Six impenetrable particles of unequal masses

Point particles of masses 2, 3, 2, 4, 3 and 3 keep that order in a hard box of length 1. H = −Σ(1/mᵢ)∂ᵢ², and ψ vanishes at every contact, so this is a billiard in a 6-simplex. Bound its ground energy E, in units of π².

Bounds are rounded outwards (lower ones down, upper ones up). Percentages come from the printed bounds.

Equal masses m are free fermions with E = 91/m, and adding mass lowers E, so 91/4 ≤ E ≤ 91/2.

Let s₀, …, s₆ be the gaps. Their product φ is positive, and its local energy Hφ/φ, whose minimum is a lower bound (Barta), is 1/(s₀s₁) + 2/(3s₁s₂) + 1/(s₂s₃) + 1/(2s₃s₄) + 2/(3s₄s₅) + 2/(3s₅s₆). Apply AM–GM with the weights (8, 4, 7, 4, 5, 7)/35. The resulting monomial is least at s = (8, 12, 11, 11, 9, 12, 7)/70, so π²E ≥ 8×35³/(7⁷·8⁸·9⁹·11²²·12²⁸·14⁷·15⁵·16¹²·21⁷)^(1/35), or E ≥ 21.26.

Dropping the kinetic energy of every (k + 1)-th particle turns it into a wall that may stand anywhere. A block between walls costs e/length², and by Hölder the blocks together cost at least (Σ∛e)³. Unequal blocks are triangles and tetrahedra, certified by finite elements. Their e and all cube roots are rounded down.

k | frozen particles | blocks' masses and e | cost
1 | 1, 3, 5 | (3) 1/3; (4) 1/4; (3) 1/3 | (0.693 + 0.629 + 0.693)³ ≥ 8.181
1 | 2, 4, 6 | (2) 1/2; (2) 1/2; (3) 1/3 | (0.793 + 0.793 + 0.693)³ ≥ 11.83
2 | 1, 4 | (3, 2) 2.062; (3, 3) 5/3 | (1.272 + 1.185)³ ≥ 14.83
2 | 2, 5 | (2) 1/2; (2, 4) 1.821; (3) 1/3 | (0.793 + 1.221 + 0.693)³ ≥ 19.83
2 | 3, 6 | (2, 3) 2.062; (4, 3) 1.450 | (1.272 + 1.131)³ ≥ 13.87
3 | 1, 5 | (3, 2, 4) 4.873; (3) 1/3 | (1.695 + 0.693)³ ≥ 13.61
3 | 2, 6 | (2) 1/2; (2, 4, 3) 5.043 | (0.793 + 1.714)³ ≥ 15.75
3 | 3 | (2, 3) 2.062; (4, 3, 3) 4.237 | (1.272 + 1.618)³ ≥ 24.13
3 | 4 | (2, 3, 2) 6.265; (3, 3) 5/3 | (1.843 + 1.185)³ ≥ 27.76

Each particle moves in k of its k + 1 rows, so E ≥ 8.181 + 11.83 ≥ 20.01, E ≥ (14.83 + 19.83 + 13.87)/2 ≥ 24.26 and E ≥ (13.61 + 15.75 + 24.13 + 27.76)/3 ≥ 27.08. From above, try Πsᵃ, with a power a for each gap.

gap | adjacent Σ1/m | a | Σ(1/m)/(2a − 1) | mean s
s₀ | 1/2 | 5/4 | 1/3 | 3.5/27 = 0.130
s₁ | 1/2 + 1/3 = 5/6 | 3/2 | 5/12 | 4/27 = 0.148
s₂ | 1/3 + 1/2 = 5/6 | 3/2 | 5/12 | 4/27 = 0.148
s₃ | 1/2 + 1/4 = 3/4 | 3/2 | 3/8 | 4/27 = 0.148
s₄ | 1/4 + 1/3 = 7/12 | 3/2 | 7/24 | 4/27 = 0.148
s₅ | 1/3 + 1/3 = 2/3 | 3/2 | 1/3 | 4/27 = 0.148
s₆ | 1/3 | 5/4 | 2/9 | 3.5/27 = 0.130

With Σ(2a + 1) = 27 and the fourth column's sum, Dirichlet's integral gives π²E ≤ 26×25×(43/18)/4. A polynomial factor improves on it:

degree | terms | E ≤ | excess over 27.76 | time
0 | 1 | 39.34 | 42% | 6 ms
1 | 7 | 38.74 | 40% | 6 ms
2 | 28 | 36.16 | 30% | 7 ms
3 | 84 | 35.48 | 28% | 20 ms

So 27.76 ≤ E ≤ 35.48, where the lower bound is the cost of freezing particle 4, since each row is a bound by itself. The last trial state has the mean gaps (0.132, 0.157, 0.158, 0.153, 0.140, 0.145, 0.115).